Tsirelson's bound for a Bell operator with 4 + 4 observables

Hermitian operators Aᵢ on one system and Bⱼ on another all square to 1. Let E₀ be the least mean of H over all such operators and all states. Does the bound for numbers ±1 still hold?
  (a) H = A₁(2B₁ + B₂ + 2B₃ + B₄) + A₂(B₁ − 3B₂ − B₄) + A₃(3B₁ + 3B₃) + A₄(B₂ + B₃ − 2B₄)
  (b) H = A₁(B₁ + B₂ + B₃ + B₄) + A₂(B₁ − B₂ + B₄) + A₃(B₁ − B₃) + A₄(B₂ + B₃ − B₄)
  (c) H = A₁(2B₁ + 3B₂ + 2B₃ + 3B₄) + A₂(3B₁ − B₂ + 3B₄) + A₃(3B₁ − B₃) + A₄(3B₂ + 2B₃ − 3B₄)

Bounds are rounded outwards (lower ones down, upper ones up). Percentages come from the rounded numbers as printed.

(a) Write H = Σ AᵢCᵢ. With numbers ±1, the best A's give −Σ|Cᵢ|, and B₁ = 1 loses nothing. The signs of the B's give Σ|Cᵢ| = 15 for ++++, 15 for +++−, 7 for ++−+, 3 for ++−−, 15 for +−++, 15 for +−+−, 7 for +−−+, 7 for +−−−. So classically H ≥ −15.

For operators, with braces for anticommutators,
  C₁² = 10 + 2{B₁, B₂} + 4{B₁, B₃} + 2{B₁, B₄} + 2{B₂, B₃} + {B₂, B₄} + 2{B₃, B₄}
  C₂² = 11 − 3{B₁, B₂} − {B₁, B₄} + 3{B₂, B₄}
  C₃² = 18 + 9{B₁, B₃}
  C₄² = 6 + {B₂, B₃} − 2{B₂, B₄} − 2{B₃, B₄}
Weights are chosen roughly in proportion to 1/√⟨Cᵢ²⟩ at a numerical minimum of ⟨H⟩. The anticommutators cancel or fit into squares: W = 3C₁² + 4C₂² + 2C₃² + 5C₄² = 140 − 6{B₁, B₂} + 30{B₁, B₃} + 2{B₁, B₄} + 11{B₂, B₃} + 5{B₂, B₄} − 4{B₃, B₄} = 216 − [(1/3)(−2B₁ − 5B₂ + 4B₃ + 3B₄)² + (1/15)(8B₁ + 5B₂ − 13B₃)² + (102/5)(B₁ − B₃)²] ≤ 216. As ⟨AᵢCᵢ⟩² ≤ ⟨Cᵢ²⟩, Cauchy–Schwarz gives ⟨H⟩² ≤ (1/3 + 1/4 + 1/2 + 1/5)·216 = 1386/5, and E₀ ≥ −16.6494.

In a singlet, spin components along unit vectors a and b have the mean product −a·b, so an Aᵢ along Cᵢ gives minus its length. With Pauli matrices Z and X, take B₁ = Z, B₂ = (1/2)Z + (√3/2)X, B₃ = Z, B₄ = −(1/2)Z + (√3/2)X. Then
  C₁ = 4Z + √3 X, of length √19
  C₂ = −2√3 X, of length 2√3
  C₃ = 6Z, of length 6
  C₄ = (5/2)Z − (√3/2)X, of length √7
and ⟨H⟩ = −6 − 2√3 − √7 − √19 ≤ −16.4687, which breaks the classical bound.

Hence −16.6494 ≤ E₀ ≤ −16.4687, a gap of 12% of the trial state's violation of the classical bound (16.4687 − 15 = 1.4687).

(b) The signs of the B's give Σ|Cᵢ| = 6 for ++++, 6 for +++−, 6 for ++−+, 4 for ++−−, 6 for +−++, 2 for +−+−, 8 for +−−+, 6 for +−−−. So classically H ≥ −8.

For operators,
  C₁² = 4 + {B₁, B₂} + {B₁, B₃} + {B₁, B₄} + {B₂, B₃} + {B₂, B₄} + {B₃, B₄}
  C₂² = 3 − {B₁, B₂} + {B₁, B₄} − {B₂, B₄}
  C₃² = 2 − {B₁, B₃}
  C₄² = 3 + {B₂, B₃} − {B₂, B₄} − {B₃, B₄}
Then W = 3C₁² + 2C₂² + 4C₃² + 2C₄² = 32 + {B₁, B₂} − {B₁, B₃} + 5{B₁, B₄} + 5{B₂, B₃} − {B₂, B₄} + {B₃, B₄} = 52 − [(1/5)(5B₁ − B₂ + B₃ − 5B₄)² + (24/5)(B₂ − B₃)²] ≤ 52. So ⟨H⟩² ≤ (1/3 + 1/2 + 1/4 + 1/2)·52 = 247/3, and E₀ ≥ −9.0738.

Take B₁ = Z, B₂ = −(1/2)Z − (√3/2)X, B₃ = −(1/2)Z − (√3/2)X, B₄ = Z. Then
  C₁ = Z − √3 X, of length 2
  C₂ = (5/2)Z + (√3/2)X, of length √7
  C₃ = (3/2)Z + (√3/2)X, of length √3
  C₄ = −2Z − √3 X, of length √7
and ⟨H⟩ = −2 − √3 − 2√7 ≤ −9.0235, which breaks the classical bound.

Hence −9.0738 ≤ E₀ ≤ −9.0235, a gap of 4.9% of the trial state's violation of the classical bound (9.0235 − 8 = 1.0235).

(c) The signs of the B's give Σ|Cᵢ| = 19 for ++++, 15 for +++−, 17 for ++−+, 9 for ++−−, 17 for +−++, 7 for +−+−, 19 for +−−+, 13 for +−−−. So classically H ≥ −19.

For operators,
  C₁² = 26 + 6{B₁, B₂} + 4{B₁, B₃} + 6{B₁, B₄} + 6{B₂, B₃} + 9{B₂, B₄} + 6{B₃, B₄}
  C₂² = 19 − 3{B₁, B₂} + 9{B₁, B₄} − 3{B₂, B₄}
  C₃² = 10 − 3{B₁, B₃}
  C₄² = 22 + 6{B₂, B₃} − 9{B₂, B₄} − 6{B₃, B₄}
Then W = 2C₁² + 2C₂² + 3C₃² + 2C₄² = 164 + 6{B₁, B₂} − {B₁, B₃} + 30{B₁, B₄} + 24{B₂, B₃} − 6{B₂, B₄} = 275 − [(1/25)(B₁ − 24B₂ + 25B₃)² + (1/35)(−30B₁ + 6B₂ + 35B₄)² + (1/7525)(43B₁ + 18B₂)² + (191/215)B₂²] ≤ 275. So ⟨H⟩² ≤ (1/2 + 1/2 + 1/3 + 1/2)·275 = 3025/6, and E₀ ≥ −55√6/6 ≥ −22.4537.

Take B₁ = Z, B₂ = −(1/2)Z − (√3/2)X, B₃ = −(1/2)Z − (√3/2)X, B₄ = Z. Then
  C₁ = (5/2)Z − (5√3/2)X, of length 5
  C₂ = (13/2)Z + (√3/2)X, of length √43
  C₃ = (7/2)Z + (√3/2)X, of length √13
  C₄ = −(11/2)Z − (5√3/2)X, of length 7
and ⟨H⟩ = −12 − √13 − √43 ≤ −22.1629, which breaks the classical bound.

Hence −22.4537 ≤ E₀ ≤ −22.1629, a gap of 9.2% of the trial state's violation of the classical bound (22.1629 − 19 = 3.1629).